The electric field gradient at O in FBO from density matrices under an energy cap

FBO is linear, in the order F–B–O along z. It has F–B = 1.29 Å and B–O = 1.21 Å. Ĥ is the Coulomb Hamiltonian of 10 electrons (12 more are frozen) in 9 orbitals: 1π⁴ 7σ² 2π⁴ of Hartree–Fock (RHF) in cc-pVDZ, and the 4 virtual combinations closest to the STO-3G space. Its rounded integrals define a finite-basis problem, not the continuum one. Energies are in mEh, with totals counted from E(RHF) = −199.082 Eh. The Fock levels are 1π −759 (89% on F), 7σ −633 (89% on O), 2π −518 (77% on O), 3π 309 (72% on B), 8σ 364 (69% on B) and 9σ 1162 (63% on B). Percentages are uncertified weights of orbitals on atoms and, below, of vectors in excitations i → a of the RHF determinant (only the largest are listed).

ψ is the lowest of 1386 ¹A₁ states (in C₂v), and A is the electric field gradient at O, Σq(3z² − r²)/r⁵ over all other charges q, about that nucleus (in a.u.). Operators are projected on these states. Enclose ⟨A⟩ in ψ by semidefinite programs over the 504 elements of the one- and two-electron density matrices, given the electron number N, the spin S and an upper bound U on the energy. Bounds are rounded outwards. Widths are taken from the printed bounds; other table entries, intermediate steps and diagnostics use unrounded values.

The one-electron matrix of A has the rounded eigenvalues −5.12, −0.08, −0.06 (×2), −0.03, −0.02 (×2), 2.02 (×2), and the nuclei and frozen electrons add 0.09. Filling the unrounded ones from either end with 5 pairs gives A₋ = −10.7 ≤ A ≤ A₊ = 8.1. Shell by shell, RHF gives 0.091 (nuclei and frozen electrons) − 4×0.003 (1π) − 2×2.609 (7σ) + 4×1.266 (2π) ≈ −0.08. Every state has ⟨O†O⟩ ≥ 0 for O ~ aa (D), a†a† (Q) and a†a (G), and ⟨O†O + OO†⟩ ≥ 0 for aaa (T1) and a†aa (T2). For O ~ a†a that keep its spin and spatial symmetry, the eigenstate ψ also obeys 9 Brillouin equations ⟨[Ĥ, O]⟩ = 0 (B) and, being the lowest, stability, ⟨[O†, [Ĥ, O]]⟩ ≥ 0 (St). So ⟨A⟩ lies between the extremes of A over all density matrices that pass these tests and have ⟨Ĥ⟩ ≤ U; no gap is needed. With U = −69.31, from full CI, verified dual solutions give these intervals, whose widths are in units of 0.162, the distance from RHF's −0.075 to the uncertified true −0.237:
conditions | largest block | seconds | energy ≥ | ⟨A⟩ | width
D and occupations ≤ 2 | 18 | 0.18 | −9389 | [−10.6, 8.1] | 120
DQ | 18 | 0.26 | −581 | [−5.9, 4.2] | 62
DQG | 27 | 0.55 | −76.9 | [−1.1, 0.7] | 11
DQG + B | 27 | 0.52 | −76.9 | [−0.49, 0.03] | 3.2
DQG + T1 + T2 | 189 | 25 | −69.62 | [−0.41, −0.06] | 2.2
DQG + T1 + T2 + B | 189 | 19 | −69.62 | [−0.284, −0.189] | 0.59

B removes 71% of the DQG width. It cannot raise the energy bound, since the relaxed set is closed under orbital rotations. T1 and T2 take the distance from that bound to U from 7.59 to 0.31, for which a square-root law predicts a width of 1.8×√(0.31/7.59) ≈ 0.36; it is 0.35. Keeping occupations between 0 and 2, DQG + B gives [−0.58, 0.08] without D, [−0.60, 0.18] without Q and [−4.3, 2.9] without G.

On states of this N and S, with the squares O†O sorted by O's spin, the DQG certificates read, with rounded multipliers, A + 1.1 ⪰ 0.0549(U − Ĥ) + squares, whose mean in ψ includes 55% from singlet G, 16% from triplet G and 14% from triplet Q; and 0.7 − A ⪰ 0.0567(U − Ĥ) + squares, whose mean in ψ includes 57% from singlet G, 17% from triplet G and 13% from triplet Q. DQG's extreme one-electron density matrices (uncertified) differ most in:
element | of A | at the minimum | in ψ | at the maximum
7σ–8σ | 1.46 | −0.083 | 0.017 | 0.129
7σ–9σ | 2.08 | −0.078 | −0.011 | 0.051
2π–3π | 0.99 | −0.089 | −0.031 | 0.032
2π (one orbital) | 1.27 | 1.954 | 1.965 | 1.967
The minimum has |⟨[Ĥ, O]⟩| = 150 for the rotation of 7σ into 9σ, and a violated doublet T2 condition, led by a†(3π) a(8σ) a(2π). The maximum has |⟨[Ĥ, O]⟩| = 140 for the rotation of 7σ into 9σ, and a violated doublet T2 condition, led by a†(1π) a(1π) a(3π).

Looser caps give these intervals, beside the extremes over genuine states under the same cap:
cap U | all ¹A₁ states (uncertified) | DQG | DQG + B | DQG + B + St
none | – | [−10.7, 8.1] | [−10.5, 7.9] | [−9.6, 7.8]
0 (RHF) | [−2.7, 2.3] | [−2.9, 2.5] | [−1.1, 0.8] | [−1.1, 0.8]
−64.0 (CISD) | [−0.9, 0.5] | [−1.4, 0.9] | [−0.56, 0.11] | [−0.56, 0.11]
−69.31 (full CI) | [−0.264, −0.209] | [−1.1, 0.7] | [−0.49, 0.03] | [−0.49, 0.03]

Under the RHF and CISD caps, DQG + B gives a narrower interval than perfect knowledge of which density matrices belong to states would. The RHF value, −0.0754, is first excluded by DQG + T1 + T2 + B, and that proves that correlation in this space lowers ⟨A⟩ by 0.113 to 0.209 a.u. ⟨A⟩ is negative, as DQG + T1 + T2 is the first to prove.